Two strictly correlated electrons in a double dot

In the continuous plane, the density ρ is a sum of normalized Gaussians ∝ exp(−a|r − R|²) with centres R on the z axis: weight 1.25 with a = 1 at z = 0 and weight 0.75 with a = 0.5 at z = 1.5. At distance d the two electrons repel with 1/d. V is the least mean repulsion of any plan, a joint distribution of their positions with density ρ.

Bounds on V are rounded outwards (lower ones down, upper ones up). Percentages come from the printed numbers.

Let s be the distance from the z axis. Each electron has ⟨z⟩ = 0.562, a variance of 1.21 in z, and ⟨s²⟩ = 0.688. The mean d² is at most about 4(1.21 + 0.688), which would need a fixed centre of mass. As 1/d is falling and convex in d², V ≥ 0.362, which misses by 15% of V (in percentages, the best upper bound below stands for V). Independent electrons would repel by 0.956 (uncertified).

Putting them on opposite sides of the axis keeps ρ and maximizes d² = (z − z′)² + (s + s′)², which leaves a transport problem in the half-plane of (z, s). On a mesh, a plan that pairs cells gives an upper bound. A bilinear Kantorovich potential with u(r) + u(r′) ≤ 1/d everywhere gives V ≥ ∫ρu. Both allow for the curvature of 1/d, at most 2/d³, inside the cells, and for the density beyond the mesh.
cells | V ≥ | V ≤ | gap/V | time
18×6 | 0.373 | 0.435 | 15% | 0.2 s
30×10 | 0.4144 | 0.4278 | 3.2% | 0.4 s
48×16 | 0.4217 | 0.4259 | 0.99% | 2 s
72×24 | 0.42362 | 0.42518 | 0.37% | 22 s
108×36 | 0.42426 | 0.42491 | 0.15% | 190 s

Moving the dots, with their shapes fixed (72×24 cells):
centres | V ≥ | V ≤
0, 0.375 | 0.4871 | 0.4892
0, 0.75 | 0.4723 | 0.4743
0, 2.25 | 0.3676 | 0.3689

The rest is uncertified, from the finest mesh. For an electron at a given z, the table has the density per unit length, the mean number to its left, its partner's mean position and distance, u on and off the axis, and half the Hartree potential on the axis, which an independent partner would give. Only the potentials' slopes are comparable.
z | per length | number to the left | partner's z | distance | u, s = 0 | u, s = 0.7 | ½v_H
−1 | 0.27 | 0.10 | 0.9 | 2.2 | 0.178 | 0.140 | 0.88
−0.5 | 0.59 | 0.32 | 1.3 | 2.2 | 0.281 | 0.231 | 1.20
0 | 0.80 | 0.68 | 1.6 | 2.4 | 0.358 | 0.299 | 1.40
0.5 | 0.73 | 1.07 | 0.3 | 2.6 | 0.408 | 0.312 | 1.35
1 | 0.52 | 1.38 | −0.6 | 2.2 | 0.319 | 0.255 | 1.16
1.5 | 0.37 | 1.60 | −0.4 | 2.3 | 0.212 | 0.172 | 0.95
2 | 0.28 | 1.77 | −0.2 | 2.5 | 0.118 | 0.093 | 0.78
2.5 | 0.18 | 1.88 | 0.02 | 2.7 | 0.039 | 0.022 | 0.63
3 | 0.10 | 1.95 | 0.2 | 3.0 | −0.026 | −0.038 | 0.50

The plan has a correlation coefficient of −0.49 along the axis and −0.62 across it. Its mean d² is 5.842, against the limit of 7.59, and d has mean 2.393 and spread 0.34. With 1.24 electrons below z = 0.75, both lie on one side of it with probability 0.24; the least possible is 0.24, and independence gives 0.53.